Two-electron density-matrix bounds for the H₆²⁺ ladder at 2 Å, (4e, 6o)

The 6 protons form a 2 × 3 square grid, numbered row by row, with the spacing 2 Å. H is the Coulomb Hamiltonian of 4 electrons in all 6 orbitals of STO-6G, taken as natural orbitals of the lowest ¹Ag. This finite model is defined by its integrals in double precision, and its lower bounds say nothing about the continuum.

Orbitals (D2h labels; main atomic weights):
1 (ag): σ; H2/H5 1s 68%, H1/H3/H4/H6 1s 32%
2 (b₂u): σ
3 (b₁u): mixed; H2/H5 1s 81%, H1/H3/H4/H6 1s 19%
4 (ag): mixed; H1/H3/H4/H6 1s 68%, H2/H5 1s 32%
5 (b₃g): σ*
6 (b₁u): σ*; H1/H3/H4/H6 1s 81%, H2/H5 1s 19%

The determinant Φ with occupations |220000⟩ lies at −1.6706 hartree. E is H's lowest singlet eigenvalue, in millihartree (mEh) from there, and −E will be called the correlation energy. How closely does each positivity condition bound E, and what does it forbid?

Energy bounds are rounded outwards (lower ones down, upper ones up). The gaps and percentages that follow come from the printed numbers, and are rounded down where marked ≥.

⟨H⟩ is linear in the one- and two-electron density matrices (the moments), so its minimum under conditions that every state obeys is a lower bound, here certified in interval arithmetic. The minimizing moments are called the optimum. With annihilators a, occupations n = a†a and their total N, ⟨B†B⟩ ≥ 0 for any linear combination B of monomials aa (D), a†a† (Q) or a†a (G). For aaa (T1) or a†aa (T2), the three-electron terms cancel in ⟨B†B + BB†⟩ ≥ 0. The moments are spin-invariant, and obey the sum rules ⟨X(N − 4)⟩ = ⟨XS_z⟩ = 0 for X = 1 or a†a. So the 4 electrons form 3 singlet and 3 triplet pairs, and the 8 holes 10 and 18. The 117 distinct moments fill blocks of these sizes.
operators | Ag | B₃g | B₁u | B₂u
D, Q, spin 0 | 8 | 4 | 5 | 4
D, Q, spin 1 | 2 | 4 | 5 | 4
G, spin 0 | 10 | 8 | 10 | 8
G, spin 1 | 10 | 8 | 10 | 8
T1, spin 1/2 | 18 | 17 | 18 | 17
T1, spin 3/2 | 4 | 6 | 4 | 6
T2, spin 1/2 | 56 | 52 | 56 | 52
T2, spin 3/2 | 22 | 23 | 22 | 23

H couples Φ by V = 132 mEh to a function with occupations |200200⟩ that lies Δ = 207 above it, so those two alone reach about Δ/2 − √(V² + Δ²/4) = −64. Full CI (33 ¹Ag functions) gives a state Ψ with the leading weights |220000⟩ 0.595, |200200⟩ 0.111, |022000⟩ 0.108, |111010⟩ 0.044, |200020⟩ 0.030, |201001⟩ 0.024 and occupations 1.620, 1.487, 0.373, 0.296, 0.149, 0.074. With such a weight, Φ may lie well above the Hartree–Fock determinant, which would make relative gaps look smaller. Another singlet lies only about 12 mEh higher, so an optimum may resemble a mixture of states more than Ψ. Ψ proves E ≤ −230.28 and is numerically exact, so a lower bound's gap to that is its own slack. Among cheaper upper bounds, CISD (16 functions) gives −191 and CISDT (25 functions) gives −206.

In the ladder, Pauli caps each spin orbital at one electron. An eigenvalue is the least value of a condition's mean square over B with coefficients of norm 1, and the last column has those below −10⁻⁵ of the next two conditions, at each optimum.
conditions | E ≥ | gap | gap over −E | seconds | eigenvalues
D | −503 | 272.72 | 118% | 0.05 | Q −0.86, G −1.8
D+Pauli | −503 | 272.72 | 118% | 0.02 | Q −0.86, G −1.8
DQ | −383.9 | 153.62 | 67% | 0.03 | G −0.73, T1 −0.37
DG | −257.9 | 27.62 | 12% | 0.04 | Q −0.015, T1 −0.071
DQG | −257.8 | 27.52 | 12% | 0.04 | T1 −0.072, T2 −0.096
DQG+T1 | −248.57 | 18.29 | 7.9% | 0.08 | T2 −0.031
DQG+T2 | −236.81 | 6.53 | 2.8% | 0.4 | T1 −0.0061
DQG+T1+T2 | −236.44 | 6.16 | 2.7% | 0.2 | –

The D+Pauli optimum violates Q, for example on orbitals 1, 2 [σ]. Take B₁ = a†₂↑a†₂↓ and B₂ = a†₁↑a†₁↓.
rounded mean of | Ψ | D+Pauli
B₁†B₁ = (1−n₂↑)(1−n₂↓) = 1 − n₂↑ − n₂↓ + n₂↑n₂↓ | 0.224 | 0.547
B₂†B₂ = (1−n₁↑)(1−n₁↓) = 1 − n₁↑ − n₁↓ + n₁↑n₁↓ | 0.144 | 0.400
B₁†B₂ = a₂↓a₂↑a†₁↑a†₁↓ = a†₁↑a†₁↓a₂↓a₂↑ | 0.007 | −1.141
In the last column the cross term's size exceeds the Cauchy–Schwarz limit √(0.547×0.400) = 0.468. For B = B₁ + B₂, ⟨B†B⟩ = 0.547 + 0.400 − 2×1.141 = −1.335, against 0.382 in Ψ. In all, Q closes 44% of the D+Pauli gap. Imposing this 2×2 block alone gives E ≥ −470, or 28% of the gain from Q. All of Q on these 2 orbitals gives E ≥ −460, or 36% of that gain.

The DQ optimum violates G, for example on orbitals 1, 2 [σ], 3 [mixed] and 5 [σ*]. Take B₁ = a†₁↑a₂↑ and B₂ = a†₃↓a₅↓.
rounded mean of | Ψ | DQ
B₁†B₁ = (1−n₁↑)n₂↑ = n₂↑ − n₁↑n₂↑ | 0.147 | 0.052
B₂†B₂ = (1−n₃↓)n₅↓ = n₅↓ − n₃↓n₅↓ | 0.067 | 0.021
B₁†B₂ = a†₂↑a₁↑a†₃↓a₅↓ = a†₂↑a†₃↓a₅↓a₁↑ | −0.054 | −0.261
In the last column the cross term's size exceeds the Cauchy–Schwarz limit √(0.052×0.021) = 0.033. For B = B₁ + B₂, ⟨B†B⟩ = 0.052 + 0.021 − 2×0.261 = −0.449, against 0.106 in Ψ. In all, G closes 82% of the DQ gap. Imposing this 2×2 block alone gives E ≥ −381.6, or 1.8% of the gain from G. All of G on these 4 orbitals gives E ≥ −343.5, or 32% of that gain.

Q adds next to nothing to DG.

The DQG optimum violates T1, for example on orbitals 1 [σ] and 3, 4 [mixed]. Take B₁ = a₄↓a₄↑a₁↑ and B₂ = a₃↓a₃↑a₁↑ (braces are anticommutators).
rounded mean of | Ψ | DQG
{B₁†, B₁} = n₁↑n₄↑n₄↓ + (1−n₁↑)(1−n₄↑)(1−n₄↓) = 1 − n₁↑ − n₄↑ − n₄↓ + n₁↑n₄↑ + n₁↑n₄↓ + n₄↑n₄↓ | 0.264 | 0.109
{B₂†, B₂} = n₁↑n₃↑n₃↓ + (1−n₁↑)(1−n₃↑)(1−n₃↓) | 0.026 | 0.011
{B₁†, B₂} = [n₁↑ + (1−n₁↑)]a†₄↑a†₄↓a₃↓a₃↑ = a†₄↑a†₄↓a₃↓a₃↑ | 0.011 | 0.081
In the last column the cross term's size exceeds the Cauchy–Schwarz limit √(0.109×0.011) = 0.035. For B = B₁ − B₂, ⟨B†B + BB†⟩ = 0.109 + 0.011 − 2×0.081 = −0.042, against 0.268 in Ψ. In all, T1 closes 34% of the DQG gap. Imposing this 2×2 block alone gives E ≥ −257.4, or 4.3% of the gain from T1. All of T1 on these 3 orbitals gives E ≥ −255.3, or 27% of that gain.

The DQG optimum violates T2, for example on orbitals 1, 2 [σ] and 4 [mixed]. Take B₁ = a†₁↓a₄↑a₂↑ and B₂ = a†₄↓a₄↑a₂↑.
rounded mean of | Ψ | DQG
{B₁†, B₁} = (1−n₁↓)n₂↑n₄↑ + n₁↓(1−n₂↑)(1−n₄↑) = n₁↓ − n₁↓n₂↑ − n₁↓n₄↑ + n₂↑n₄↑ | 0.060 | 0.138
{B₂†, B₂} = n₂↑n₄↑(1−n₄↓) + (1−n₂↑)(1−n₄↑)n₄↓ | 0.014 | −0.004
{B₁†, B₂} = −[n₂↑n₄↑ − (1−n₂↑)(1−n₄↑)]a†₄↓a₁↓ = (1 − n₂↑ − n₄↑)a†₄↓a₁↓ | −0.018 | −0.065
The last column's −0.004 for B₂ is already impossible, and the cross term makes it worse. For B = B₁ + 2B₂, ⟨B†B + BB†⟩ = 0.138 − 4×0.004 − 4×0.065 = −0.138, against 0.044 in Ψ. In all, T2 closes 76% of the DQG gap. Imposing this 2×2 block alone gives E ≥ −257.0, or 3.8% of the gain from T2. All of T2 on these 3 orbitals gives E ≥ −256.0, or 8.6% of that gain.

The DQG+T1 optimum violates T2, for example on orbitals 1, 2 [σ], 3, 4 [mixed] and 5 [σ*]. Take B₁ = a†₁↓a₅↑a₂↑, B₂ = a†₄↓a₅↑a₂↑, B₃ = a†₅↓a₄↑a₂↑ and B₄ = a†₄↓a₄↑a₃↑, with {B₁†, B₄} = 0.
rounded mean of | Ψ | DQG+T1
{B₁†, B₁} = (1−n₁↓)n₂↑n₅↑ + n₁↓(1−n₂↑)(1−n₅↑) = n₁↓ − n₁↓n₂↑ − n₁↓n₅↑ + n₂↑n₅↑ | 0.153 | 0.193
{B₂†, B₂} = n₂↑(1−n₄↓)n₅↑ + (1−n₂↑)n₄↓(1−n₅↑) | 0.161 | 0.136
{B₃†, B₃} = n₂↑n₄↑(1−n₅↓) + (1−n₂↑)(1−n₄↑)n₅↓ | 0.060 | 0.039
{B₄†, B₄} = n₃↑n₄↑(1−n₄↓) + (1−n₃↑)(1−n₄↑)n₄↓ | 0.014 | 0.015
{B₁†, B₂} = −[n₂↑n₅↑ − (1−n₂↑)(1−n₅↑)]a†₄↓a₁↓ = (1 − n₂↑ − n₅↑)a†₄↓a₁↓ | −0.026 | −0.066
{B₁†, B₃} = [n₂↑ + (1−n₂↑)]a†₅↑a†₅↓a₄↑a₁↓ = a†₅↑a†₅↓a₄↑a₁↓ | −0.007 | −0.016
{B₂†, B₃} = −[n₂↑ + (1−n₂↑)]a†₅↑a†₅↓a₄↓a₄↑ = −a†₅↑a†₅↓a₄↓a₄↑ | −0.069 | −0.059
{B₂†, B₄} = [(1−n₄↓) + n₄↓]a†₂↑a†₅↑a₄↑a₃↑ = a†₂↑a†₅↑a₄↑a₃↑ | 0.005 | 0.018
{B₃†, B₄} = −[n₄↑ + (1−n₄↑)]a†₂↑a†₄↓a₅↓a₃↑ = −a†₂↑a†₄↓a₅↓a₃↑ | 0.005 | 0.007
For B = B₁ + 2B₂ + 3B₃ − 2B₄, the last column gives ⟨B†B + BB†⟩ = 0.193 + 4×0.136 + 9×0.039 + 4×0.015 − 4×0.066 − 6×0.016 − 12×0.059 − 8×0.018 − 12×0.007 = −0.148, against 0.319 in Ψ. In all, T2 closes 66% of the DQG+T1 gap. Imposing this 4×4 block alone gives E ≥ −248.48, or 0.7% of the gain from T2. All of T2 on these 5 orbitals gives E ≥ −247.44, or 9.3% of that gain.

The optima's moments, here and above, are uncertified. In this selection, n with no arrow counts both spins, and S is an orbital's spin.
rounded mean of | Ψ | DQG+T1+T2 | DQG+T1 | DQG | DQ
n₁ | 1.620 | 1.578 | 1.626 | 1.620 | 1.348
n₂ | 1.487 | 1.349 | 1.286 | 1.352 | 1.167
n₃ | 0.373 | 0.509 | 0.509 | 0.499 | 0.611
n₄ | 0.296 | 0.314 | 0.297 | 0.312 | 0.271
n₅ | 0.149 | 0.160 | 0.180 | 0.146 | 0.524
n₆ | 0.074 | 0.090 | 0.102 | 0.071 | 0.080
a†₃↑a†₃↓a₁↓a₁↑ | −0.312 | −0.239 | −0.223 | −0.281 | −0.226
a†₄↑a†₄↓a₂↓a₂↑ | −0.304 | −0.222 | −0.209 | −0.222 | −0.134
a†₅↑a†₅↓a₂↓a₂↑ | −0.156 | −0.109 | −0.110 | −0.108 | −0.121
S₁·S₂ | −0.046 | −0.090 | −0.081 | −0.062 | 0.033
S₃·S₅ | −0.032 | −0.037 | −0.029 | −0.036 | 0.080

So −236.44 ≤ E ≤ −230.28. CISD provably holds at least 191/257.8 ≥ 74.0% of the correlation energy by DQG, and 191/236.44 ≥ 80.7% by DQG+T1+T2.